Sums of squares for the gap of a spin-1 chain with a polarized valence bond

On an infinite chain with the spin-1 states |+⟩, |0⟩, |−⟩, Ω has amplitudes ⋯A(s₁)A(s₂)⋯, where
A(+) = [[0,6], [0,0]]
A(0) = [[2,0], [0,−3]]
A(−) = [[0,0], [−1,0]]
In H = Σhᵢ, each h = P₁ + 2P₂ + P₃ + P₄ + 2P₅ acts on 2 adjacent sites. The P's project on the spans of these orthogonal vectors (squared norms in brackets):
P₁: φ₁ = |++⟩ (1)
P₂: φ₂ = |−−⟩ (1)
P₃: φ₃ = 2|+0⟩ + 3|0+⟩ (13)
P₄: φ₄ = 4|+−⟩ + 6|00⟩ + 9|−+⟩ (133)
P₅: φ₅ = 2|0−⟩ + 3|−0⟩ (13)
Bound the bulk gap Δ.

All bounds are rounded outwards (lower ones down, upper ones up). The percentage width comes from the printed bounds, as does the percentage after “at least”, which is rounded down.

The entries of A(s₁)A(s₂) give the 2-site states that occur in Ω:
(1,1): −6|+−⟩ + 4|00⟩
(1,2): −18|+0⟩ + 12|0+⟩
(2,1): 3|0−⟩ − 2|−0⟩
(2,2): 9|00⟩ − 6|−+⟩
They span 4 of 9 dimensions. Products of length 2 span all 2×2 matrices and 3 sites have exactly 4 zero-energy states. So on any longer stretch those differ only by their end indices, and Ω is the infinite chain's only one.

The transfer map E(X) = ΣA(s)XA(s)ᵀ is [[4,36], [1,9]] on X₁₁,X₂₂ and −6 on X₁₂ (likewise transposed). From (x + 6)²x(x − 13) = 0 its top eigenvalue is λ = 13, with left eigenvector L = diag(1, 9) and right R = diag(4, 1). The next in modulus is −6, so the correlation length is 1.29.

Upper bound. Superpose, with phases zˣ = e^(ikx), the states in which site x has B in place of A, where B(+) = 2e₁₁, B(0) = −e₂₁, B(−) = 0 in matrix units eᵢⱼ. A term of H feels only the copies with B under it, and each φ with N ≠ 0 contributes:
φ | N = ⟨φ|BA + zAB⟩ | weight × tr(N†LNR)/‖φ‖²
φ₁ | 12e₁₂ | 144
φ₃ | 8e₁₁ − 18e₂₂ | 244
φ₄ | −12e₂₁ | 5184/133
The sum 56788/133, over λ²tr(LR) = 2197, is the energy per site: 0.1943 at k = π. Copies 0,1,2,3 sites apart overlap by 4/13, −24/169, 144/2197, −0.0303, and the Fourier sum of all overlaps is the squared norm per site, 76/91. So Δ ≤ 0.233. The single mode Σₓe^(ikx)(Oₓ − ⟨O⟩)Ω with O = |0⟩⟨−| and k = π gives 0.404. Optimizing B on 1, 2, 3, 4, 5 sites (8, 24, 72, 216, 648 parameters, 2 s) gives Δ ≤ 0.2322, 0.2283, 0.22790, 0.22786, 0.22785 at k = π.

A short certificate, checked exactly, is M = {h₁,h₂} + ΣᵢΣ_P aᵢ(P) g(P) Pᵢ ≥ 0, where h = Σg(P) P:
P | g | a₁, a₂ | g − Σa
P₁ | 1 | 0.5, 0.42 | 0.08
P₂ | 2 | 0.9, 1.02 | 0.08
P₃ | 1 | 0.47, 0.45 | 0.08
P₄ | 1 | 0.35, 0.57 | 0.08
P₅ | 2 | 0.8, 1.12 | 0.08
The anticommutators have total weight 1 at distance 1, as in H², and farther terms commute and have products ≥ 0. So the translates of M add up to at most H² − 0.08H, and Δ ≥ 0.08.

Lower bounds. Let εₘ be the least nonzero level of m consecutive terms with open ends. Terms more than 1 apart commute, so their products are ≥ 0, and ‖h‖ ≤ 2. Squaring the block and adding its translates, as Knabe did, then gives Δ ≥ (mεₘ − 2)/(m − 1), which no length below makes positive. Gosset and Mozgunov's weights j(m + 1 − j) on the terms give (28/27)(ε₆ − 3/14) at m = 6. More flexibly, a semidefinite program makes Σᵢⱼhᵢhⱼ/(m − |i − j|) − γΣhᵢ/m + Y⊗1 − 1⊗Y ≥ 0 on the block, where Y acts on the excited states of m − 1 terms, within each class of strings that they connect. Over all translates Y cancels and only distant products are missing, so H² ≥ γH and Δ ≥ γ.
m | largest matrix | εₘ ≥ | Gosset–Mozgunov | unknowns in Y | γ | seconds
2 | 7 | 7/13 | none | 5 | 0.0863 | 0.04
3 | 19 | 0.3978 | none | 59 | 0.207 | 0.07
4 | 51 | 0.3376 | none | 525 | 0.2233 | 0.3
5 | 141 | 0.3056 | 0.0217 | 4407 | 0.22695 | 17
6 | 393 | 0.2861 | 0.0744 | – | not run | 0.4

What mattered at m = 4. Each version of that inequality is limited by a worst block state (uncertified), whose products at distance 0, 1, … add up to about the best γ, in units of its energy. With Y = 0 it has 14, 36, 36, 14% of its energy on successive terms, whereas Y forces equal shares.
version | % of its energy in the leading parts of h | products by distance | γ
Y = 0 | P₃: 49, P₁: 45, P₄: 6, the rest: <1 | 1.001, −0.893, 0.016, 0.001 | 0.124
no products beyond distance 1 | P₃: 50, P₁: 39, P₄: 9, P₅: 2, the rest: <1 | 1.016, −0.834 | 0.181
full | P₃: 52, P₁: 39, P₄: 9, the rest: <1 | 1.003, −0.793, 0.012, 0.001 | 0.2233
The best trial state puts 38, <1, 54, 8, <1% of its energy in P₁, P₂, P₃, P₄, P₅.

So 0.22695 ≤ Δ ≤ 0.22785, a width of 0.39% of the upper bound. The level ε₆ exceeds Δ by at least 25%. A ring of 9 sites has gap 0.272 (uncertified), but these bounds are for the infinite chain.